Adding strictly correlated electrons to 8 sites of a face-centred cubic lattice

A finite lattice model has any number of electrons, at most two per site. With coordinates in units of 1/√2, the sites are A (1,2,0), B (0,3,0), C (1,1,1), D (0,2,1), E (1,3,1), F (0,4,1), G (1,0,2), H (1,2,2). The Coulomb pair energy 60/r is rounded to w = 60, 42, 35, 30, 27, 23, 20 at squared distances r² = 1, 2, 3, 4, 5, 7, 9. A pair on one site has w = 180. For 0 ≤ x ≤ 1 the mean occupations are ρ = A 0.9, B 0.5 + x, C 0.8, D 1.3, E 1.1, F 0.2 + x, G x, H 0.9. A plan is a mixture of configurations (lists of occupied sites) with these means, and V(x) is the least mean repulsion of any plan.

The pair energies are
    A   B   C   D   E   F   G   H
A 180  60  60  60  60  35  30  42
B     180  35  60  60  60  23  35
C         180  60  42  27  60  60
D             180  60  42  35  60
E                 180  60  27  60
F                     180  20  35
G                         180  42
H                             180

Lower bounds. For a potential u on the sites, let c be the least of repulsion minus summed u over the 6561 configurations. Averaging over a plan gives V(x) ≥ c + Σ u_i ρ_i(x), a line of slope u_B + u_F + u_G. Each u below is optimal at the stated x, and a configuration that attains c is in brackets.
1. At x = 0, u = (284, 265, 269, 422, 396, 214, 169, 279) has c = 814 − 1915 = −1101 (ABCDEH) and Σuρ = 1881.4 + 648x, so V ≥ 780.4 + 648x.
2. At x = 1, u = (407, 513, 386, 539, 531, 459, 260, 376) has c = 1823 − 3984 = −2161 (ABBCDEFGH) and Σuρ = 2646.6 + 1232x, so V ≥ 485.6 + 1232x.
3. Lines 1 and 2 cross at x ≈ 0.50, where u = (369, 465, 349, 502, 476, 294, 237, 339) has c = 1244 − 2965 = −1721 (ABBCDEH) and Σuρ = 2383.9 + 996x, so V ≥ 662.9 + 996x.
4. Lines 1 and 3 cross at x ≈ 0.34, where u = (330, 323, 324, 462, 437, 259, 217, 314) has c = 976 − 2352 = −1376 (ABCDEFG) and Σuρ = 2133.4 + 799x, so V ≥ 757.4 + 799x.
5. Lines 2 and 3 cross at x ≈ 0.75, where u = (384, 490, 363, 516, 508, 323, 237, 353) has c = 1563 − 3427 = −1864 (ABBCDEFH) and Σuρ = 2492.9 + 1050x, so V ≥ 628.9 + 1050x.
6. Lines 1 and 4 cross at x ≈ 0.15, where u = (317, 310, 296, 449, 437, 259, 189, 304) has c = 1073 − 2372 = −1299 (ABCDEFH) and Σuρ = 2066.9 + 758x, so V ≥ 767.9 + 758x.
7. Lines 3 and 4 cross at x ≈ 0.48, where u = (350, 343, 344, 482, 457, 279, 237, 334) has c = 1310 − 2826 = −1516 (ABCDEFGH) and Σuρ = 2247.4 + 859x, so V ≥ 731.4 + 859x.
8. Lines 3 and 5 cross at x ≈ 0.63, where u = (377, 478, 362, 515, 497, 307, 237, 352) has c = 1244 − 3059 = −1815 (ABBCDEH) and Σuρ = 2462.3 + 1022x, so V ≥ 647.3 + 1022x.
9. Lines 2 and 5 cross at x ≈ 0.79, where u = (407, 513, 386, 539, 531, 346, 260, 376) has c = 1823 − 3871 = −2048 (ABBCDEFGH) and Σuρ = 2624 + 1119x, so V ≥ 576 + 1119x.
10. Lines 1 and 6 cross at x ≈ 0.11, where u = (306, 289, 291, 444, 426, 238, 189, 299) has c = 814 − 2055 = −1241 (ABCDEH) and Σuρ = 2015.2 + 716x, so V ≥ 774.2 + 716x.
11. Lines 4 and 6 cross at x ≈ 0.26, where u = (317, 310, 320, 455, 437, 259, 207, 310) has c = 1073 − 2408 = −1335 (ABCDEFH) and Σuρ = 2099.3 + 776x, so V ≥ 764.3 + 776x.
12. Lines 5 and 8 cross at x ≈ 0.66, where u = (384, 490, 362, 515, 504, 319, 237, 352) has c = 1563 − 3416 = −1853 (ABBCDEFH) and Σuρ = 2484.7 + 1046x, so V ≥ 631.7 + 1046x.
13. Lines 1 and 10 cross at x ≈ 0.09, where u = (290, 271, 275, 428, 408, 220, 175, 285) has c = 814 − 1957 = −1143 (ABCDEH) and Σuρ = 1922.2 + 666x, so V ≥ 779.2 + 666x.

Upper bounds. At both ends, and wherever the highest line changes, a plan attains it:
x = 0: 0.5 ABCDEH + 0.2 ACDEFH + 0.2 ADDEH + 0.1 CDDEE costs 0.5·814 + 0.2·763 + 0.2·702 + 0.1·804 = 780.4.
Lines 1 and 13, x = 1.2/18 = 1/15: 17/30 ABCDEH + 2/15 ACDEFH + 2/15 ADDEFH + 0.1 CDDEE + 1/15 ADDEGH costs (17/30)·814 + (2/15)·763 + (2/15)·916 + 0.1·804 + (1/15)·871 = 823.6.
Lines 13 and 10, x = 5/50 = 0.1: 0.5 ABCDEH + 0.2 ACDEFH + 0.1 ADDEEG + 0.1 ADDEFH + 0.1 BCDDEH costs 0.5·814 + 0.2·763 + 0.1·994 + 0.1·916 + 0.1·952 = 845.8.
Lines 10 and 6, x = 6.3/42 = 0.15: 0.55 ABCDEH + 0.15 ACDEFH + 0.15 ADDEFGH + 0.1 BCDDEE + 0.05 ADDEFH costs 0.55·814 + 0.15·763 + 0.15·1105 + 0.1·1079 + 0.05·916 = 881.6.
Lines 6 and 11, x = 3.6/18 = 0.2: 0.5 ABCDEH + 0.2 ADDEFGH + 0.1 ABCDEFH + 0.1 ACDEFH + 0.1 BCDDEE costs 0.5·814 + 0.2·1105 + 0.1·1073 + 0.1·763 + 0.1·1079 = 919.5.
Lines 11 and 4, x = 6.9/23 = 0.3: 0.4 ABCDEH + 0.3 ABCDEFH + 0.2 ADDEFGH + 0.1 BCDDEEG costs 0.4·814 + 0.3·1073 + 0.2·1105 + 0.1·1286 = 997.1.
Lines 4 and 7, x = 26/60 = 13/30: 17/30 ABCDEFH + 2/15 ABCDEGH + 2/15 ABDDEGH + 0.1 BCDDEEG + 1/15 ADDEFGH costs (17/30)·1073 + (2/15)·1031 + (2/15)·1169 + 0.1·1286 + (1/15)·1105 = 33109/30.
Lines 7 and 3, x = 68.5/137 = 0.5: 0.5 ABCDEFH + 0.2 ABCDEFGH + 0.2 ABDDEGH + 0.1 BCDDEEG costs 0.5·1073 + 0.2·1310 + 0.2·1169 + 0.1·1286 = 1160.9.
Lines 3 and 8, x = 15.6/26 = 0.6: 0.3 ABCDEFGH + 0.3 ABCDEFH + 0.2 ABDDEFGH + 0.1 ABBCDEH + 0.1 BCDDEEG costs 0.3·1310 + 0.3·1073 + 0.2·1463 + 0.1·1244 + 0.1·1286 = 1260.5.
Lines 8 and 12, x = 15.6/24 = 0.65: 0.35 ABCDEFGH + 0.2 ABCDEFH + 0.2 ABDDEFGH + 0.1 ABCDDEFG + 0.1 BBCDEEH + 0.05 ABBCDEH costs 0.35·1310 + 0.2·1073 + 0.2·1463 + 0.1·1473 + 0.1·1364 + 0.05·1244 = 1311.6.
Lines 12 and 5, x = 2.8/4 = 0.7: 0.4 ABCDEFGH + 0.2 ABDDEFGH + 0.1 ABBCDEFH + 0.1 ABCDDEFG + 0.1 ABCDEFH + 0.1 BBCDEEH costs 0.4·1310 + 0.2·1463 + 0.1·1563 + 0.1·1473 + 0.1·1073 + 0.1·1364 = 1363.9.
Lines 5 and 9, x = 52.9/69 = 23/30: 13/30 ABCDEFGH + 7/30 ABBCDEFH + 0.2 ABDDEFGH + 1/15 BCDDEEFG + 1/30 ABCDDEFG + 1/30 BBCDEEGH costs (13/30)·1310 + (7/30)·1563 + 0.2·1463 + (1/15)·1597 + (1/30)·1473 + (1/30)·1601 = 1433.9.
Lines 9 and 2, x = 90.4/113 = 0.8: 0.4 ABCDEFGH + 0.2 ABBCDEFH + 0.2 ABDDEFGH + 0.1 ABBCDEFGH + 0.1 BCDDEEFG costs 0.4·1310 + 0.2·1563 + 0.2·1463 + 0.1·1823 + 0.1·1597 = 1471.2.
x = 1: 0.5 ABBCDEFGH + 0.2 ABCDEFFGH + 0.2 ABDDEFGH + 0.1 BCDDEEFG costs 0.5·1823 + 0.2·1769 + 0.2·1463 + 0.1·1597 = 1717.6.
Mixing neighbouring plans attains it in between, so V is exact throughout. Its greatest sag below its end-to-end chord is 88.1, and relative to that the largest gap was 66% with 2 lines, 32% with 3, 7.5% with 4, 4.8% with 5, 3.2% with 6, 1.7% with 7 to 9, 1.1% with 10 and 0.50% with 11 or 12.

At a kink two potentials are optimal, so their difference stops a combination of counts n from fluctuating:
x | slope | in every optimal plan
1/15 | 648 → 666 | 2n(E) + n(ABCDFGH) = 7
0.1 | 666 → 716 | 9n(BEF) + 8n(ACD) + 7n(GH) = 49, and also n(GH) = 1
0.15 | 716 → 758 | 21n(BF) + 11n(AE) + 5n(CDH) = 58, and also n(BF) = 1
0.2 | 758 → 776 | 4n(C) + 3n(G) + n(DH) = 6, and also n(CG) = 1
0.3 | 776 → 799 | 13n(AB) + 10n(G) + 7n(D) + 4n(CH) = 41, and also n(ABD) = 3
13/30 | 799 → 859 | n(ABCDEFGH) = 7
0.5 | 859 → 996 | 122n(B) + 20n(D) + 19n(AE) + 15n(F) + 5n(CH) = 205, and also n(B) = 1
0.6 | 996 → 1022 | 21n(E) + 13n(BCDFH) + 8n(A) = 94, and also n(BCDEFH) = 6
0.65 | 1022 → 1046 | 12n(BF) + 7n(AE) = 38
0.7 | 1046 → 1050 | 4n(EF) + n(CDH) = 11
23/30 | 1050 → 1119 | n(ABCDEFGH) = 8
0.8 | 1119 → 1232 | n(F) = 1
For any bias b between 859 and 996, V(x) − bx is least at x = 0.5. Of the slope's overall rise of 584, the kinks where the total number is sharp carry 50 at x = 0.1 (six electrons), 60 at x = 13/30 (seven electrons) and 69 at x = 23/30 (eight electrons).